Proving Temple's hypothesis for ¹Σg⁺, ³Σu⁺ and ¹Σu⁺ in two electrons on four charges 1/2 (line with spacings R, 3R/2 and R, R = 3 bohr)

Two electrons move in the continuum around fixed point charges: X(1), X(2), X(3) and X(4) lie on a line in that order, with spacings R, 3R/2 and R, where R = 3. In atomic units Ĥ = h₁ + h₂ + 1/r₁₂, with h = −∇²/2 − (1/2)/r_X(1) − (1/2)/r_X(2) − (1/2)/r_X(3) − (1/2)/r_X(4). Energies omit the Coulomb energy among the centres, 2·(1/4)/3 + (1/4)/4.5 + 2·(1/4)/7.5 + (1/4)/10.5 ≈ 0.313. The point group is D∞h, of whose rotations about the z axis only multiples of 45° are used to sort the states. In each of the sectors ¹Σg⁺ (totally symmetric), ³Σu⁺ (transforming like z) and ¹Σu⁺, the levels are E₀ ≤ E₁ ≤ …, with each multiplet counted once. How much repulsion must a bound on E₁ keep for Temple's inequality to bound E₀?

Bounds are rounded outwards (lower ones and ρ down, upper ones up). Gaps and widths come from the printed numbers, and the gaps are rounded up.

For a normalized ψ of K symmetrized correlated Gaussians, λ = ⟨Ĥ⟩ is an upper bound and r = (Ĥ − λ)ψ is the residual. If λ < ρ ≤ E₁, then (Ĥ − E₀)(Ĥ − ρ) ≥ 0, which gives Temple's E₀ ≥ λ − ‖r‖²/(ρ − λ). Even with half its kinetic energy, h is certified to stay above −0.66. So with T the electrons' kinetic energy and any s > 0, Ĥ + c ≥ (T + s)/2 for c = 1.32 + s/2. Dividing the product by Ĥ + c discounts the residual's short wavelengths, and gives the weighted bound E₀ ≥ λ − μ(ρ + c)/(ρ − λ) for a certified μ ≥ 2⟨r|(T + s)⁻¹|r⟩. Both norms are rounded up far enough to cover the rounding of λ.

The states of h below −0.104 are counted by the eigenvalues above 1 of its Birman–Schwinger kernel. Expanding that in 1540 Sturmians, with a bound on the rest, shows that eigenvalue number 26 is at most 0.974, so there are only 25: 5×σg + 4×σu + 3×πu + 2×πg + δg + δu + φu. Gaussian orbitals |i⟩ approximate those, and πu + σu + σg + πg more allow for correlation. Bounds on their residuals prove h ≥ Σ eᵢ|i⟩⟨i| − 0.104(1 − P), where P projects on all 31. These are the main ones used below, with their radius about the centre of charge, their mean inverse distance from each kind of centre (which shows where they sit) and their e:

orbital | √⟨r²⟩ | ⟨1/r_X(1)⟩ | ⟨1/r_X(2)⟩ | e
1σg | 3.66 | 0.25 | 0.40 | −0.4834
1σu | 4.52 | 0.31 | 0.35 | −0.4361
2σg | 5.41 | 0.31 | 0.26 | −0.3141
1πu | 5.29 | 0.17 | 0.22 | −0.2604
2σu | 6.4 | 0.25 | 0.28 | −0.2347
3σg | 7.2 | 0.14 | 0.18 | −0.2095
3σu | 8.8 | 0.17 | 0.14 | −0.1605
4σu | 12 | 0.11 | 0.12 | −0.1198

Without repulsion a configuration has its bare energy, the sum of its e. A state with an electron outside P is only known to lie above −0.4834 − 0.104 = −0.5874, a ceiling on every bound from these orbitals. Bazley's projection restores part of the repulsion: by Cauchy–Schwarz, 1/r₁₂ is at least the operator that is (Q r₁₂ Q)⁻¹ on a set Q of configurations and 0 elsewhere, so that replacement lowers every level. A bound is set either by an eigenvalue of the matrix inside Q or by something left outside. Q starts from the lowest two configurations. Each later step adds the lowest one outside if that holds the bound down, and otherwise the one that gains most at that step. The first few give a certificate: with their bare energies D on a diagonal and a rounded matrix M ≥ Q r₁₂ Q, completing squares in D + M⁻¹ − x leaves as many negative ones as there are eigenvalues below x. That is done with the exact M⁻¹ and shown rounded, without terms under 0.0005, and rounding M and x can leave it a little below the table's row for the same configurations. The conclusions use each table's last row, and not these short certificates. Each table also shows how far below λ the two bounds on E₀ fall with that ρ, rounded up.

¹Σg⁺ has 6·7/2 (σg⊗σg) + 5·6/2 (σu⊗σu) + 4·5/2 (πu⊗πu) + 3·4/2 (πg⊗πg) + 1·2/2 (δg⊗δg) + 1·2/2 (δu⊗δu) + 1·2/2 (φu⊗φu) = 55 configurations. With K = 256 (87 s), λ = −0.77462715, ‖r‖² = 0.000501, s = 0.2, c = 1.42 and μ = 1.80×10⁻⁷.

added to Q | its bare energy | ρ set by | ρ | ρ − λ | Temple gap | weighted gap
nothing |  | (1σu)² | −0.873 | −0.09837285 | no bound | no bound
(1σg)² | −0.4834 − 0.4834 = −0.9668 | 1σg 2σg | −0.798 | −0.02337285 | no bound | no bound
(1σu)² | −0.4361 − 0.4361 = −0.8722 | Q's matrix | −0.776 | −0.00137285 | no bound | no bound
1σg 2σg | −0.4834 − 0.3141 = −0.7975 | 1σg 3σg | −0.693 | 0.08162715 | 0.00614 | 0.00000161
1σg 3σg | −0.4834 − 0.2095 = −0.6929 | 1σu 2σu | −0.671 | 0.10362715 | 0.00484 | 0.00000131
1σu 2σu | −0.4361 − 0.2347 = −0.6708 | Q's matrix | −0.642 | 0.13262715 | 0.00378 | 0.00000106
(1πu)² | −0.2604 − 0.2604 = −0.5208 | Q's matrix | −0.641 | 0.13362715 | 0.00375 | 0.00000105
all 55 |  | Q's matrix | −0.637 | 0.13762715 | 0.00365 | 0.00000103

In this order it takes three configurations to lift ρ above λ. For the first three, with x = −0.638:

rows of M | rows of M⁻¹, to four decimals | diagonal of D + M⁻¹ − x
4.66  −1.65  1.11 | 0.2436  0.0624  −0.0290 | −0.0852
−1.65  5.64  −1.73 | 0.0624  0.2118  0.0531 | −0.0224
1.11  −1.73  5.60 | −0.0290  0.0531  0.2007 | 0.0412

The quadratic form is about −0.0852(v₁ − 0.732v₂ + 0.341v₃)² + 0.0511(v₃ + 0.623v₂)² + 0.0034v₂². Outside Q nothing is below 1σg 3σg at −0.6929, so E₁ ≥ −0.6929.

³Σu⁺ has 6·5 (σg⊗σu) + 4·3 (πu⊗πg) + 1·1 (δg⊗δu) = 43 configurations. With K = 256 (78 s), λ = −0.770234699, ‖r‖² = 0.000494, s = 0.2, c = 1.42 and μ = 1.57×10⁻⁷.

added to Q | its bare energy | ρ set by | ρ | ρ − λ | Temple gap | weighted gap
nothing |  | 1σu 2σg | −0.751 | 0.019234699 | 0.0257 | 0.000005461
1σg 1σu | −0.4834 − 0.4361 = −0.9195 | 1σu 2σg | −0.751 | 0.019234699 | 0.0257 | 0.000005461
1σu 2σg | −0.4361 − 0.3141 = −0.7502 | 1σg 2σu | −0.719 | 0.051234699 | 0.00965 | 0.000002149
1σg 2σu | −0.4834 − 0.2347 = −0.7181 | 1σu 3σg | −0.646 | 0.124234699 | 0.00398 | 0.000000979
1σu 3σg | −0.4361 − 0.2095 = −0.6456 | 1σg 3σu | −0.644 | 0.126234699 | 0.00392 | 0.000000966
1σg 3σu | −0.4834 − 0.1605 = −0.6439 | 1σg 4σu | −0.604 | 0.166234699 | 0.00298 | 0.000000771
1σg 4σu | −0.4834 − 0.1198 = −0.6032 | Q's matrix | −0.603 | 0.167234699 | 0.00296 | 0.000000767
all 43 |  | Q's matrix | −0.598 | 0.172234699 | 0.00287 | 0.000000750

Dropping the repulsion already gives ρ > λ. For the first three, with x = −0.604:

rows of M | rows of M⁻¹, to four decimals | diagonal of D + M⁻¹ − x
6.87  −1.81  1.04 | 0.1575  0.0358  −0.0166 | −0.1580
−1.81  7.28  −1.46 | 0.0358  0.1518  0.0274 | 0.0056
1.04  −1.46  6.73 | −0.0166  0.0274  0.1571 | 0.0430

The quadratic form is about −0.158(v₁ − 0.227v₂ + 0.105v₃)² + 0.0447(v₃ + 0.528v₂)² + 0.0012v₂². Outside Q nothing is below 1σu 3σg at −0.6456, so E₁ ≥ −0.6456.

¹Σu⁺ has 6·5 (σg⊗σu) + 4·3 (πu⊗πg) + 1·1 (δg⊗δu) = 43 configurations. With K = 256 (85 s), λ = −0.6520208, ‖r‖² = 0.000715, s = 0.2, c = 1.42 and μ = 8.18×10⁻⁷.

added to Q | its bare energy | ρ set by | ρ | ρ − λ | Temple gap | weighted gap
nothing |  | 1σu 2σg | −0.751 | −0.0989792 | no bound | no bound
1σg 1σu | −0.4834 − 0.4361 = −0.9195 | 1σg 2σu | −0.719 | −0.0669792 | no bound | no bound
1σu 2σg | −0.4361 − 0.3141 = −0.7502 | Q's matrix | −0.647 | 0.0050208 | 0.143 | 0.0001260
1σg 2σu | −0.4834 − 0.2347 = −0.7181 | 1σu 3σg | −0.646 | 0.0060208 | 0.119 | 0.0001052
1σu 3σg | −0.4361 − 0.2095 = −0.6456 | 1σg 3σu | −0.644 | 0.0080208 | 0.0892 | 0.0000792
1σg 3σu | −0.4834 − 0.1605 = −0.6439 | 1σg 4σu | −0.604 | 0.0480208 | 0.0149 | 0.0000139
1σg 4σu | −0.4834 − 0.1198 = −0.6032 | ceiling | −0.588 | 0.0640208 | 0.0112 | 0.0000107

In this order it takes two configurations to lift ρ above λ. For the first three, with x = −0.566:

rows of M | rows of M⁻¹, to four decimals | diagonal of D + M⁻¹ − x
3.57  −0.64  1.04 | 0.2958  0.0211  −0.0409 | −0.0577
−0.64  5.19  −1.95 | 0.0211  0.2186  0.0620 | 0.0344
1.04  −1.95  6.52 | −0.0409  0.0620  0.1784 | 0.0263

The quadratic form is about −0.0577(v₁ − 0.366v₂ + 0.708v₃)² + 0.0553(v₃ + 0.851v₂)² + 0.0021v₂². Outside Q nothing is below 1σu 3σg at −0.6456, so E₁ ≥ −0.6456.

Below, E₀ is enclosed by λ and the smallest gap. Separate Ritz calculations bound E₁ from above. The width of E₀'s enclosure is given relative to the ionization energy (the ion's ground energy, from a separate trial function, less this level's upper bound: −0.483 + 0.774 = 0.291 for ¹Σg⁺, −0.483 + 0.770 = 0.287 for ³Σu⁺, −0.483 + 0.652 = 0.169 for ¹Σu⁺).

sector | leading configurations of E₀ → E₁ (uncertified) | E₀ | width | E₁ | E₁ − E₀
¹Σg⁺ | (1σg)² (58%) → (1σg)² (27%) | [−0.77462818, −0.77462715] | 0.00035% | [−0.637, −0.633] | [0.137, 0.142]
³Σu⁺ | 1σg 1σu (92%) → 1σu 2σg (62%) | [−0.770235449, −0.770234699] | 0.00026% | [−0.598, −0.593] | [0.172, 0.178]
¹Σu⁺ | 1σg 1σu (53%) → not identified | [−0.6520315, −0.6520208] | 0.0063% | [−0.588, −0.563] | [0.064, 0.090]

The lowest triplet is ³Σu⁺, as the same methods give ³Σg⁺ ≥ −0.6364, ³Πu ≥ −0.5888 and at least −0.5874 in every other sector.